The curvature of the energy in N for the Bose–Hubbard model on a square

The bonds ⟨ij⟩ are 1–2, 1–4, 2–3, 3–4. N bosons have H = −Σ t(bᵢ†bⱼ + bⱼ†bᵢ) + Σ U nᵢ(nᵢ − 1)/2. With E(N) the lowest eigenvalue, is G = E(N + 1) + E(N − 1) − 2E(N) positive?
  (a) N = 3; t = 3; U = −1
  (b) N = 3; t = 1; U = −1

Bounds are rounded outwards (lower ones down, upper ones up). Percentages come from the rounded numbers as printed.

(a) Take N = 2. Use the symmetric wavefunction ψ of the N positions, labelled by the sites' occupations. A hop from a site with n bosons then carries a factor n. No off-diagonal element is positive, so by Perron–Frobenius some ground state is nonnegative and has every symmetry. Up to the site permutations (1 2 3 4) and (1 3), the amplitudes (with their weights) are ψ₁ on 2000 (4), ψ₂ on 1100 (8), ψ₃ on 1010 (4). The weight w counts the configurations that share an amplitude, times N!/Π nᵢ!. H is symmetric for the squared norm Σ wψ², and ⟨H⟩ = Σ wψ(Hψ)/Σ wψ². On the amplitudes, H acts as
  (Hψ)₁ = −ψ₁ − 12ψ₂
  (Hψ)₂ = −6ψ₁ − 6ψ₃
  (Hψ)₃ = −12ψ₂
For any positive ψ, the lowest level is a weighted average of the entry-by-entry ratios Hψ/ψ, as the overlap of ψ with that nonnegative ground state shows. So the least ratio is a lower bound (Barta), while ⟨H⟩ is an upper bound. ψ = (40, 37, 36) gives Hψ = (−484, −456, −444), with ratios of about −12.1, −12.32, −12.33. The least gives E(2) ≥ −37/3 ≥ −12.3334, and ⟨H⟩ = (−77440 − 134976 − 63936)/(6400 + 10952 + 5184) ≤ −12.2626.

Take N = 3. The amplitudes (with their weights) are ψ₁ on 3000 (4), ψ₂ on 2100 (24), ψ₃ on 2010 (12), ψ₄ on 1110 (24). Now
  (Hψ)₁ = −3ψ₁ − 18ψ₂
  (Hψ)₂ = −3ψ₁ − 7ψ₂ − 3ψ₃ − 6ψ₄
  (Hψ)₃ = −6ψ₂ − ψ₃ − 12ψ₄
  (Hψ)₄ = −6ψ₂ − 6ψ₃ − 6ψ₄
ψ = (27, 23, 22, 21) gives Hψ = (−495, −434, −412, −396), with ratios of about −18.33, −18.87, −18.73, −18.86. The least gives E(3) ≥ −434/23 ≥ −18.8696, and ⟨H⟩ = (−53460 − 239568 − 108768 − 199584)/(2916 + 12696 + 5808 + 10584) ≤ −18.7907.

Take N = 4. The amplitudes (with their weights) are ψ₁ on 4000 (4), ψ₂ on 3100 (32), ψ₃ on 3010 (16), ψ₄ on 2200 (24), ψ₅ on 2110 (96), ψ₆ on 2101 (48), ψ₇ on 2020 (12), ψ₈ on 1111 (24). Now
  (Hψ)₁ = −6ψ₁ − 24ψ₂
  (Hψ)₂ = −3ψ₁ − 3ψ₂ − 3ψ₃ − 9ψ₄ − 9ψ₆
  (Hψ)₃ = −6ψ₂ − 3ψ₃ − 18ψ₅
  (Hψ)₄ = −12ψ₂ − 2ψ₄ − 12ψ₅
  (Hψ)₅ = −3ψ₃ − 3ψ₄ − ψ₅ − 9ψ₆ − 3ψ₇ − 6ψ₈
  (Hψ)₆ = −6ψ₂ − 18ψ₅ − ψ₆
  (Hψ)₇ = −24ψ₅ − 2ψ₇
  (Hψ)₈ = −24ψ₅
ψ = (40, 33, 31, 31, 28, 29, 29, 26) gives Hψ = (−1032, −852, −795, −794, −718, −731, −730, −672), with ratios of about −25.8, −25.82, −25.65, −25.61, −25.64, −25.21, −25.17, −25.85. The least gives E(4) ≥ −336/13 ≥ −25.8462, and ⟨H⟩ = (−165120 − 899712 − 394320 − 590736 − 1929984 − 1017552 − 254040 − 419328)/(6400 + 34848 + 15376 + 23064 + 75264 + 40368 + 10092 + 16224) ≤ −25.5860.

Hence G ≥ −25.8462 − 12.3334 − 2·(−18.7907) = −0.5982 and G ≤ −25.586 − 12.2626 − 2·(−18.8696) = −0.1094, a range of 183% of the uncertified numerical value −0.267. So G < 0, and N = 3 minimizes E − μN at no chemical potential μ.

(b) Take N = 2. Up to the site permutations (1 2 3 4) and (1 3), the amplitudes (with their weights) are ψ₁ on 2000 (4), ψ₂ on 1100 (8), ψ₃ on 1010 (4). Now
  (Hψ)₁ = −ψ₁ − 4ψ₂
  (Hψ)₂ = −2ψ₁ − 2ψ₃
  (Hψ)₃ = −4ψ₂
ψ = (40, 33, 31) gives Hψ = (−172, −142, −132), with ratios of about −4.3, −4.30, −4.26. The least gives E(2) ≥ −142/33 ≥ −4.3031, and ⟨H⟩ = (−27520 − 37488 − 16368)/(6400 + 8712 + 3844) ≤ −4.2928.

Take N = 3. The amplitudes (with their weights) are ψ₁ on 3000 (4), ψ₂ on 2100 (24), ψ₃ on 2010 (12), ψ₄ on 1110 (24). Now
  (Hψ)₁ = −3ψ₁ − 6ψ₂
  (Hψ)₂ = −ψ₁ − 3ψ₂ − ψ₃ − 2ψ₄
  (Hψ)₃ = −2ψ₂ − ψ₃ − 4ψ₄
  (Hψ)₄ = −2ψ₂ − 2ψ₃ − 2ψ₄
ψ = (31, 20, 17, 15) gives Hψ = (−213, −138, −117, −104), with ratios of about −6.87, −6.9, −6.88, −6.93. The least gives E(3) ≥ −104/15 ≥ −6.9334, and ⟨H⟩ = (−26412 − 66240 − 23868 − 37440)/(3844 + 9600 + 3468 + 5400) ≤ −6.9003.

Take N = 4. The amplitudes (with their weights) are ψ₁ on 4000 (4), ψ₂ on 3100 (32), ψ₃ on 3010 (16), ψ₄ on 2200 (24), ψ₅ on 2110 (96), ψ₆ on 2101 (48), ψ₇ on 2020 (12), ψ₈ on 1111 (24). Now
  (Hψ)₁ = −6ψ₁ − 8ψ₂
  (Hψ)₂ = −ψ₁ − 3ψ₂ − ψ₃ − 3ψ₄ − 3ψ₆
  (Hψ)₃ = −2ψ₂ − 3ψ₃ − 6ψ₅
  (Hψ)₄ = −4ψ₂ − 2ψ₄ − 4ψ₅
  (Hψ)₅ = −ψ₃ − ψ₄ − ψ₅ − 3ψ₆ − ψ₇ − 2ψ₈
  (Hψ)₆ = −2ψ₂ − 6ψ₅ − ψ₆
  (Hψ)₇ = −8ψ₅ − 2ψ₇
  (Hψ)₈ = −8ψ₅
ψ = (26, 13, 10, 10, 7, 8, 7, 6) gives Hψ = (−260, −129, −98, −100, −70, −76, −70, −56), with ratios of about −10, −9.92, −9.8, −10, −10, −9.5, −10, −9.33. The least gives E(4) ≥ −10, and ⟨H⟩ = (−27040 − 53664 − 15680 − 24000 − 47040 − 29184 − 5880 − 8064)/(2704 + 5408 + 1600 + 2400 + 4704 + 3072 + 588 + 864) ≤ −9.8665.

Hence G ≥ −10 − 4.3031 − 2·(−6.9003) = −0.5025 and G ≤ −9.8665 − 4.2928 − 2·(−6.9334) = −0.2925, a range of 58% of the numerical value −0.364. So G < 0, and N = 3 minimizes E − μN at no chemical potential μ.